Quantum Max Cut on a triangulated polyhedron with 12 vertices, with weights

On 12 qubits, hᵢⱼ = (1 − SWAPᵢⱼ)/2 projects on a singlet. Bound the top eigenvalue λ of Σ w hᵢⱼ over the 30 edges:
w = 3 on 1–3, 1–4, 6–7, 6–8, 10–11, 11–12
w = 2 on 1–2, 2–10, 2–12, 3–5, 4–5, 5–6, 7–9, 8–9, 9–11
w = 1 on 2–3, 2–4, 3–4, 3–8, 3–12, 4–7, 4–10, 5–7, 5–8, 7–8, 7–10, 8–12, 9–10, 9–12, 10–12

Bounds are rounded outwards (lower ones down, upper ones up). Percentages come from the printed bounds, and the share of λ that the matching achieves is rounded down.

Any state's score bounds λ from below. A maximum cut, {1,5,6,9,10,12} | {2,3,4,7,8,11}, misses 2–3, 2–4, 3–4, 3–8, 4–7, 5–6, 7–8, 9–10, 9–12, 10–12, and scores 40/2 as a product state. Singlets on the matching 1–4, 2–10, 3–5, 6–7, 8–9, 11–12 leave 1/4 on the other edges, and score 15 + 36/4 = 24.

From above, a star of d edges has Σh ≤ (d+1)/2, so the positive parts of 2⟨h⟩ − 1 form a fractional matching. Its dual, yᵢ + yⱼ ≥ w with y = 2 on {1,6,10,12} and 1 on {3,4,5,7,8,9,11} (0 elsewhere), gives λ ≤ (51 + 15)/2 = 33.

Squares of Hermitian operators are nonnegative, and expand by h² = h and {hᵢⱼ, hᵢₖ} = (hᵢⱼ + hᵢₖ − hⱼₖ)/2. Images are under the 6 symmetries generated by (3 4)(7 8)(10 12) and (1 6 11)(2 5 9)(3 7 12 4 8 10).
  (5 − 2h₁,₂ − 3(h₁,₃ + h₁,₄))² = 25 − 10h₁,₂ − 13.5(h₁,₃ + h₁,₄) − 3(h₂,₃ + h₂,₄) − 4.5h₃,₄, weight 37, 3 images
  (7 − (h₁,₂ + h₂,₃ + h₂,₄) − 4(h₂,₁₀ + h₂,₁₂))² = 49 − 8(h₁,₂ + h₂,₃ + h₂,₄ + h₁₀,₁₂) − 26(h₂,₁₀ + h₂,₁₂) − 0.5(h₁,₃ + h₁,₄ + h₃,₄) − 2(h₁,₁₀ + h₁,₁₂ + h₃,₁₀ + h₃,₁₂ + h₄,₁₀ + h₄,₁₂), weight 11, 3 images
  (9 − 4h₁,₃ − 5h₃,₅ − 3h₃,₈ − 2h₃,₁₂)² = 81 − 36h₁,₃ − 42.5h₃,₅ − 28.5h₃,₈ − 20h₃,₁₂ − 10h₁,₅ − 6h₁,₈ − 4h₁,₁₂ − 7.5h₅,₈ − 5h₅,₁₂ − 3h₈,₁₂, weight 4, 6 images
  (3 − 2(h₁,₃ + h₁,₄ + h₃,₄))² = 9 − 6(h₁,₃ + h₁,₄ + h₃,₄), weight 6, 3 images
The weighted sum is ≥ 0, with constant 3×37×25 + 3×11×49 + 6×4×81 + 3×6×9 = 6498. Dropping non-edges, each coefficient of −h should reach 228w:
  1–2, 5–6, 9–11: 37×10 + 11×8 = 458
  1–3, 1–4, 6–7, 6–8, 10–11, 11–12: 37×13.5 + 11×0.5 + 4×36 + 6×6 = 685
  2–3, 2–4, 5–7, 5–8, 9–10, 9–12: 37×3 + 11×8 + 4×7.5 = 229
  2–10, 2–12, 3–5, 4–5, 7–9, 8–9: 11×26 + 4×42.5 = 456
  3–4, 7–8, 10–12: 37×4.5 + 11×0.5 + 11×8 + 6×6 = 296
  3–8, 3–12, 4–7, 4–10, 7–10, 8–12: 11×2 + 4×28.5 + 4×3 + 4×20 = 228
So λ ≤ 6498/228 = 28.5.

Diagonalization certifies 27.3889 ≤ λ ≤ 27.3890. Measured from the lower end, the stars are 20% off and these squares 4.1%. At level k of a hierarchy, a semidefinite program finds the best sum of squares of degree-k polynomials in Paulis or swaps:
  Pauli level 1 (14 moments): λ ≤ 35.7480, 31% off
  swap level 1 (278 moments, 0.1 s): λ ≤ 27.5415, 0.56% off
  Pauli level 2 (278 moments, 0.4 s): λ ≤ 27.4526, 0.23% off

Uncertified ⟨h⟩ at swap level 1 (in brackets, the top eigenstate), for one edge of each symmetry class: 0.42 (0.38) on 1–2, 0.72 (0.73) on 1–3, 0.17 (0.18) on 2–3, 0.73 (0.74) on 2–10, 0.02 (0.005) on 3–4, 0.37 (0.34) on 3–8.

Total spin 6 scores 0. For each lower total spin S, the top eigenvalue, and its bound from swap level 1 with ⟨hS²⟩ = S(S+1)⟨h⟩ imposed:
  S = 5, irrep [11,1], dimension 12 − 1 = 11: x/2 ≈ 6.875, where x³ − 25x² + 180x − 348 = 0; bound 7.393
  S = 4, irrep [10,2], dimension 66 − 12 = 54: 13.275; bound 14.300
  S = 3, irrep [9,3], dimension 220 − 66 = 154: 19.169; bound 19.890
  S = 2, irrep [8,4], dimension 495 − 220 = 275: 22.613; bound 23.755
  S = 1, irrep [7,5], dimension 792 − 495 = 297: 25.336; bound 26.293
  S = 0, irrep [6,6], dimension 924 − 792 = 132: 27.389; bound 27.542
Only S = 0 has a bound reaching λ.

By the printed squares alone, the matching achieves 24/28.5 ≥ 84.2% of λ.